Order of two Bloch levels at Γ in an orthorhombic lattice with space group Pnna

A particle in the infinite continuum has H = −∇² + V, with

V = C₁ − C₂ − 0.8 C₃
C₁ = cos y cos z
C₂ = sin 2x sin y
C₃ = sin x cos 2y sin z

The coordinates are the phases bᵢ·r of the cell's reciprocal basis, so ∇² = ∂x² + 0.75∂y² + 1.25∂z², with energies in units of ħ²b₁²/2m. Reciprocal vectors G = (h, j, l) have integer entries, and |G|² = h² + 0.75j² + 1.25l².

At Bloch vector k = (0, 0, 0), sector A is even under (x, y, z) → (−x + π, −y, z) and (x + π, y, −z), and odd under (−x, y + π, z + π). Sector B is even under (x + π, y, −z) and (x + π, −y + π, z + π), and odd under (−x, y + π, z + π). Bound their lowest levels, E_A and E_B, and Δ = E_B − E_A.

Bounds are rounded outwards (lower ones down, upper ones up). Percentages, and bounds on Δ for this V, come from the printed numbers.

Term by term V ≥ −(1×1 + 1×1 + 0.8×1) = −2.8, and subdividing the cell proves V ≥ v = −1.61.

Sector A has symmetrized waves of kinetic energy 0.75, 1.25, 3, …, of which nine are needed.

function | kinetic energy t | mean square
f₁ = cos y | 0.75 | 1/2
f₂ = cos z | 1.25 | 1/2
f₃ = sin x cos y sin z | 3 | 1/8
f₄ = cos 2y cos z | 4.25 | 1/4
f₅ = cos y cos 2z | 5.75 | 1/4
f₆ = sin 2x sin y cos z | 6 | 1/8
f₇ = sin 2x sin 2y | 7 | 1/4
f₈ = sin x cos 3y sin z | 9 | 1/8
f₉ = sin x cos 2y sin 2z | 9 | 1/8

C₁f₁ = (1/2) f₂ + (1/2) f₄
C₂f₁ = (1/2) f₇
C₃f₁ = (1/2) f₃ + (1/2) f₈
Vf₁ = 0.5 f₂ − 0.4 f₃ + 0.5 f₄ − 0.5 f₇ − 0.4 f₈
C₁f₂ = (1/2) f₁ + (1/2) f₅
C₂f₂ = f₆
C₃f₂ = (1/2) f₉
Vf₂ = 0.5 f₁ + 0.5 f₅ − f₆ − 0.4 f₉

So f₁ has energy θ = 0.75, and squared couplings (after normalization) w₂ = 0.5² = 0.25, w₃ = 0.4²/4 = 0.04, w₄ = 0.5²/2 = 0.125, w₇ = 0.5²/2 = 0.125 and w₈ = 0.4²/4 = 0.04. Orthogonal to f₁ and f₂, H ≥ t + v ≥ 3 − 1.61 = 1.39. So E = 0.32 is a lower bound if the Schur complement of H − E on f₁ and f₂ is nonnegative. Each other function lowers that by at most the product of its couplings over t + v − E, which leaves 1/2 × [[a, b], [b, c]], with
a = 0.43 − 0.04/1.07 − 0.125/2.32 − 0.125/5.07 − 0.04/7.07 ≥ 0.308
c = 0.93 − 0.125/3.82 − 0.25/4.07 − 0.04/7.07 ≥ 0.83
b = 0.5
As a > 0 and ac ≥ b², E_A ≥ 0.32. From above, f₁ + u f₂ has energy (0.75 + u + 1.25 u²)/(1 + u²), and u = −0.62 gives E_A ≤ 0.45.

Sector B starts at t = 0.75, 2.25, 3, …, of which ten are needed.

function | t | mean square
g₁ = sin y | 0.75 | 1/2
g₂ = sin x sin y sin z | 3 | 1/8
g₃ = sin 2x | 4 | 1/2
g₄ = sin 2y cos z | 4.25 | 1/4
g₅ = cos x cos 2y sin z | 5.25 | 1/8
g₆ = sin 2x cos y cos z | 6 | 1/8
g₇ = sin 2x cos 2y | 7 | 1/4
g₈ = sin x sin 3y sin z | 9 | 1/8
g₉ = cos 3x cos 2y sin z | 13.25 | 1/8
g₁₀ = cos 4x sin y | 16.75 | 1/4

C₁g₁ = (1/2) g₄
C₂g₁ = (1/2) g₃ − (1/2) g₇
C₃g₁ = −(1/2) g₂ + (1/2) g₈
Vg₁ = 0.4 g₂ − 0.5 g₃ + 0.5 g₄ + 0.5 g₇ − 0.4 g₈
C₁g₃ = g₆
C₂g₃ = (1/2) g₁ − (1/2) g₁₀
C₃g₃ = (1/2) g₅ − (1/2) g₉
Vg₃ = −0.5 g₁ − 0.4 g₅ + g₆ + 0.4 g₉ + 0.5 g₁₀

Here θ = 0.75, and w₂ = 0.4²/4 = 0.04, w₃ = 0.5² = 0.25, w₄ = 0.5²/2 = 0.125, w₇ = 0.5²/2 = 0.125 and w₈ = 0.4²/4 = 0.04. Keeping g₁ and g₃, with E = 0.537 below 2.25 − 1.61:
a = 0.213 − 0.04/0.853 − 0.125/2.103 − 0.125/4.853 − 0.04/6.853 ≥ 0.075
c = 3.463 − 0.04/3.103 − 0.25/3.853 − 0.04/11.103 − 0.125/14.603 ≥ 3.373
b = −0.5
As a > 0 and ac ≥ b², E_B ≥ 0.537. From above, g₁ + u g₃ has energy (0.75 − u + 4 u²)/(1 + u²), and u = 0.15 gives E_B ≤ 0.675.

So far 0.087 ≤ Δ ≤ 0.355, which already puts A lower. Now let P project on a sector's n functions of least kinetic energy, listed above or not. Ritz's upper bound ignores the rest. Schur's lower bound keeps the couplings to them, but lowers V to −1.61 among them. Aronszajn's lowers W = V + 1.61 ≥ 0 to WP(PWP)⁻¹PW, and also bounds the second level, which Temple's inequality needs.

sector | n | Ritz (upper) | Schur | Aronszajn | Temple | (upper − best lower)/splitting | time
A | 1 | 0.75 | −0.57 | −0.42 | −11.23 | 513% | 4 ms
A | 3 | 0.430 | 0.341 | 0.347 | 0.102 | 36% | 4 ms
A | 7 | 0.406 | 0.357 | 0.360 | 0.185 | 20% | 4 ms
A | 16 | 0.36920 | 0.36878 | 0.36879 | 0.36498 | 0.18% | 5 ms
A | 36 | 0.368903 | 0.368832 | 0.368833 | 0.367815 | 0.031% | 8 ms
A | 80 | 0.36883815 | 0.36883802 | 0.36883802 | 0.36883512 | 5.7×10⁻⁵% | 17 ms
B | 1 | 0.75 | 0.48 | 0.51 | no bound | 105% | 4 ms
B | 3 | 0.74 | 0.50 | 0.53 | 0.31 | 92% | 4 ms
B | 7 | 0.624 | 0.587 | 0.589 | 0.494 | 15% | 4 ms
B | 16 | 0.5981 | 0.5966 | 0.5967 | 0.5877 | 0.61% | 5 ms
B | 36 | 0.59715 | 0.59679 | 0.59679 | 0.59356 | 0.16% | 8 ms
B | 81 | 0.59682657 | 0.59682616 | 0.59682616 | 0.59681808 | 0.00018% | 15 ms

Hence 0.22798801 ≤ Δ ≤ 0.22798855, and A is lower. Among all the levels at this k (uncertified), E_A is band 2 and E_B is band 3.

First-order perturbation theory gives Δ = 0, missing the splitting. Second order gives 0.75 − 0.25/0.5 − 0.04/2.25 − 0.125/3.5 − 0.125/6.25 − 0.04/8.25 ≈ 0.17166 for A, which is provably too low, by about 86% of |Δ|. For B it gives 0.75 − 0.04/2.25 − 0.25/3.25 − 0.125/3.5 − 0.125/6.25 − 0.04/8.25 ≈ 0.59474, which is provably too low, by about 0.92% of |Δ|.

By Hellmann–Feynman, ⟨C⟩ is a level's slope in that term's amplitude. Every term has mean 0 in f₁ and g₁. The means in the converged states are uncertified, and the last column is proved.

term | mean in state A | in state B | Δ without the term
C₁ | −0.50 | −0.07 | [−0.0762, −0.0761]
C₂ | 0.05 | 0.19 | [0.298, 0.299]
C₃ | 0.04 | 0.06 | [0.235, 0.236]

Removing C₁ reverses the order.